A four-state model of the C3–C4 spin correlation in maleic anhydride, bounded by hand

Maleic anhydride, C₄H₂O₃, is the planar ring O–C(O)–CH–CH–C(O), numbered 1 to 5 in that order, with O6 on C2 and O7 on C5. The ring atoms lie on a circle in the yz plane, with z pointing from its centre to O1 and numbers increasing from +z towards +y, and outside bonds are radial. Its bonds, and their symmetric copies, are O1–C2 = 1.38, C2–C3 = 1.49, C3–C4 = 1.35, C2–O6 = 1.19 and C–H = 1.09 Å. Take the Coulomb Hamiltonian Ĥ of 8 π electrons (42 more are frozen) in 7 orbitals: π₁² π₂² π₃² π₄² of Hartree–Fock (RHF) in cc-pVDZ, and the 3 virtual π combinations closest to the STO-3G space. A is the C3–C4 spin correlation, the scalar product of the π spins on the two atoms. Atomic orbitals are the valence STO-3G functions, projected on the active orbitals and Löwdin-orthogonalized.

Keep only the RHF determinant Φ and the normalized parts π₄² → π₅² of ĤΦ, π₄² → π₅ π₇ of AΦ and π₃ π₄ → π₅ π₇ of ĤΦ. In that order, rounding defines a finite model. With rows separated by semicolons, the energy above Φ's, in 0.01 Eh, is
H = [0, 7, 6, 7; 7, 61, −12, −8; 6, −12, 91, 0; 7, −8, 0, 99],
and A = −0.3247 + 0.01B, with
B = [0, 13, 20, 10; 13, 29, −8, −5; 20, −8, 19, −5; 10, −5, −5, 25].
Enclose ⟨B⟩ in the lowest eigenvector ψ of H, whose eigenvalue is E₀. Bounds are rounded outwards.

The bounds on s² and 2sΔ, and the second proof's energy U, are rounded up before they are used. Widths and the percentage come from the printed numbers.

Without its first row and column, H has Gershgorin discs that start at 61 − 12 − 8 = 41, 91 − 12 = 79 and 99 − 8 = 91. By interlacing, its second eigenvalue is at least β = 41. The discs of B give −43 ≤ B ≤ 55. A trial vector with mean energy U and variance σ² is within an angle of ψ whose sine s obeys s² ≤ σ²/(σ² + (β − U)²). If B has mean b and variance Δ² in it, splitting ψ along and across it gives b − 2sΔ − s²(b + 43) ≤ ⟨B⟩ ≤ b + 2sΔ + s²(55 − b).

Φ itself has U = b = 0, σ² = 7² + 6² + 7² = 134 and Δ² = 13² + 20² + 10² = 669. So s² ≤ 134/(134 + 41²) ≈ 0.0739, 2sΔ ≤ 14.1, and ⟨B⟩ lies in [−18, 19].

First-order perturbation theory gives (1, −7/61, −6/91, −7/99), and 20 times that rounds to v = (20, −2, −1, −1). Then v·v = 406, Hv = (−27, 38, 53, 57) and Bv = (−56, 215, 402, 190), so U = −726/406 ≈ −1.7882, σ² = 8231/406 − U² ≈ 17.076, b = −2142/406 ≈ −5.276 and Δ² = 247065/406 − b² ≈ 580.7. So s² ≤ 17.076/(17.076 + 42.788²) ≈ 0.00925, 2sΔ ≤ 4.64, and ⟨B⟩ lies in [−11, 0].

Correcting each entry but the first by its residual over H_ii − U gives (20, −2 − 34.4/62.8, −1 − 51.2/92.8, −1 − 55.2/100.8), and 5 times that rounds to v = (100, −13, −8, −8). Then v·v = 10297, Hv = (−195, 67, 28, 12) and Bv = (−409, 1027, 1992, 905), so U = −20691/10297 ≈ −2.009420, σ² = 43442/10297 − U² ≈ 0.18113, b = −77427/10297 ≈ −7.519 and Δ² = 6009099/10297 − b² ≈ 527.0. So s² ≤ 0.18113/(0.18113 + 43.009²) ≈ 9.80×10⁻⁵, 2sΔ ≤ 0.455, and ⟨B⟩ lies in [−7.98, −7.05].

A second proof needs no gap. If H + λB − L is positive, its mean in ψ gives λ⟨B⟩ ≥ L − E₀ ≥ L − U, with U = −2.0094 from the last v. Each L is just under the lowest eigenvalue of H + λB, found numerically, at the best of 12 round λ of each sign. For λ = 0.02 and L = −2.1698 that matrix is [2.1698, 7.26, 6.4, 7.2; 7.26, 63.7498, −12.16, −8.1; 6.4, −12.16, 93.5498, −0.1; 7.2, −8.1, −0.1, 101.6698]. Eliminating from the last row up, exactly but shown rounded, leaves [1.65991, 7.83362, 6.40708; 7.83362, 63.10448, −12.16797; 6.40708, −12.16797, 93.5497], then [1.2211, 8.66699; 8.66699, 61.52179], and finally 1.2211 − 8.66699²/61.52179 ≈ 0.0001. All pivots are positive, so ⟨B⟩ ≥ (−2.1698 + 2.0094)/0.02 = −8.02.

For λ = −0.02 and L = −1.8608 that matrix is [1.8608, 6.74, 5.6, 6.8; 6.74, 62.2808, −11.84, −7.9; 5.6, −11.84, 92.4808, 0.1; 6.8, −7.9, 0.1, 100.3608]. Eliminating from the last row up, exactly but shown rounded, leaves [1.40006, 7.27527, 5.59322; 7.27527, 61.65894, −11.83213; 5.59322, −11.83213, 92.4807], then [1.06178, 7.99087; 7.99087, 60.14512], and finally 1.06178 − 7.99087²/60.14512 ≈ 0.0001. All pivots are positive, so ⟨B⟩ ≤ (−1.8608 + 2.0094)/(−0.02) = −7.43.

The second proof's interval is 1.6 times narrower than the first proof's best. Together they put ⟨B⟩ in [−7.98, −7.43], and this model's ⟨A⟩ in [−0.4045, −0.399]. Diagonalization (uncertified) gives E₀ = −2.0124, a second eigenvalue of 57.1 against β = 41, and ⟨B⟩ = −7.726, of whose size the width is 7.1%. With all ¹A₁ states of these orbitals, ⟨A⟩ would be −0.451; the bounds cover neither the truncation nor the rounding.